Classical Heisenberg spins on the trellis lattice, with J₁, J₂ and J₂′

The infinite trellis lattice has sites (0,0), (0,1), repeated with periods (2,0) and (1,2), with metric R² = x² + 3y². Each site has a classical unit vector S in three dimensions, and H = Σ J Sᵢ·Sⱼ, counting each pair once, with couplings labelled by symmetry class.

class | R² | example | pairs per site
1 | 3 | (0,0) to (0,1) | 1/2
2 | 4 | (1,−1) to (0,0) | 1
2′ | 4 | (0,0) to (2,0) | 1

Bound the ground-state energy per site, E₀, for (J₁, J₂, J₂′) = (10, 9, 1), (8, −3, 4), (8, −6, 3) and (3, 2, 1).

Decimal bounds are rounded outwards (lower ones down, upper ones up). Gaps come from the printed bounds.

The Luttinger–Tisza method relaxes |S| = 1 on every site to ⟨|S|²⟩ = 1 on average. The energy is then a quadratic form in Fourier modes, so E₀ ≥ min λ(k), where λ is the lowest eigenvalue of Λ = ½ Σ J e^(ik·r), summed over the separations r from one sublattice to another. Here k·r = ux + vy, and the sublattices are those of (0,0) and (0,1). The nonzero upper entries are
Λ₁₁ = Λ₂₂ = J₂′ cos 2u
Λ₁₂ = (1/2)J₁ e^(iv) + (1/2)J₂(e^(i(u−v)) + e^(i(−u−v)))

Symmetric points of the zone, with some exact eigenvalues, are:
k₁ = (0°, 0°): (2J₂′ − J₁ − 2J₂)/2, (J₁ + 2J₂ + 2J₂′)/2
k₂ = (0°, 90°): (J₁ − 2J₂ + 2J₂′)/2, (2J₂ + 2J₂′ − J₁)/2
k₃ = (90°, 45°): (−J₁ − 2J₂′)/2, (J₁ − 2J₂′)/2

For (10, 9, 1), in terms of each class's mean C = ⟨Sᵢ·Sⱼ⟩, the energy per site is E = 5C₁ + 9C₂ + C₂′ ≥ −15. A squared sum of the spins a, b, c, … of a cluster is never negative, and averaging it over the cluster's symmetry images constrains these means. Brackets give the classes of its pairs. Elaborate squares can do better than simple ones, but are listed only where they match the best bound from λ.
On the equilateral triangle a (1,−1), b (0,0), c (2,0) [ab, ac in class 2; bc in 2′], ⟨|2a + b + c|²⟩ = 6 + 8C₂ + 2C₂′, so L₁ = 3 + 4C₂ + C₂′ ≥ 0. So E + 13 = L₁ + 5(1 + C₁) + 5(1 + C₂) ≥ 0.
In floating point, λ = −13, −3, −6 at the symmetric points. The least found is −13, at k₁.
Collinear spins at azimuth k·r + φ on the site at r (one φ for each sublattice), with k = (0°, 0°), φ = (0°, 180°), all at polar angle 90° (as whenever none is given), have C = (−1, −1, 1) and E = −13. So E₀ = −13. Relative to the size of the upper bound, the gaps were 15% (bonds) and 0 (squares). The lower bound used only ⟨|S|²⟩ = 1, so it holds for every mode. The uniform mode has eigenvalue 15, so at magnetization M, E ≥ −13 + 28M², and a field h ≥ 56, which adds −hM, saturates the spins.

For (8, −3, 4), E = 4C₁ − 3C₂ + 4C₂′ ≥ −11.
On the sites of L₁, L₂ = ⟨|b + c − a|²⟩ = 3 − 4C₂ + 2C₂′ ≥ 0. So E + 35/4 = (3/4)L₂ + 4(1 + C₁) + (5/2)(1 + C₂′) ≥ 0.
Here λ = 3, −3, −8 at the symmetric points. The least found is −8.2813, at k = (79.2°, 90°). A grid of N steps along each reciprocal period misses at most B(2π/N)²/8, where B sums bounds on Λ's second derivatives in those phases. With B = 111/16, the grids N = 8, 64, 8192 (refined only where needed, in interval arithmetic) have the least λ = −8, −8.2808, −8.2812, and so prove E₀ ≥ −8.54, −8.2892, −8.2813.
Coplanar spins with k = (100.8°, 0°), φ = (0°, 180°) have C = (−1, 0.18738, −0.92978) and E ≤ −8.2812. So −8.2813 ≤ E₀ ≤ −8.2812. The gaps were 33% (bonds), 5.7% (squares) and 0.0012% (Luttinger–Tisza, all from the grid and rounding).

For (8, −6, 3), E = 4C₁ − 6C₂ + 3C₂′ ≥ −13. Better, E + 17/2 = (3/2)L₂ + 4(1 + C₁) ≥ 0.
Here λ = 1, −7, −7 at the symmetric points. The least found is −17/2, at k = (60°, 90°).
Coplanar spins with k = (120°, 180°), φ = (0°, 0°) have C = (−1, 1/2, −1/2) and E = −17/2. So E₀ = −17/2. The gaps were 53% (bonds) and 0 (squares).

For (3, 2, 1), E = (3/2)C₁ + 2C₂ + C₂′ ≥ −9/2.
On the sites of L₁, L₃ = ⟨|a + b + c|²⟩ = 3 + 4C₂ + 2C₂′ ≥ 0. So E + 3 = (1/2)L₃ + (3/2)(1 + C₁) ≥ 0.
Here λ = −5/2, 1/2, −5/2 at the symmetric points. The least found is −3, at k = (60°, 0°).
Coplanar spins with k = (60°, 0°), φ = (0°, 180°) have C = (−1, −1/2, −1/2) and E = −3. So E₀ = −3. The gaps were 50% (bonds) and 0 (squares).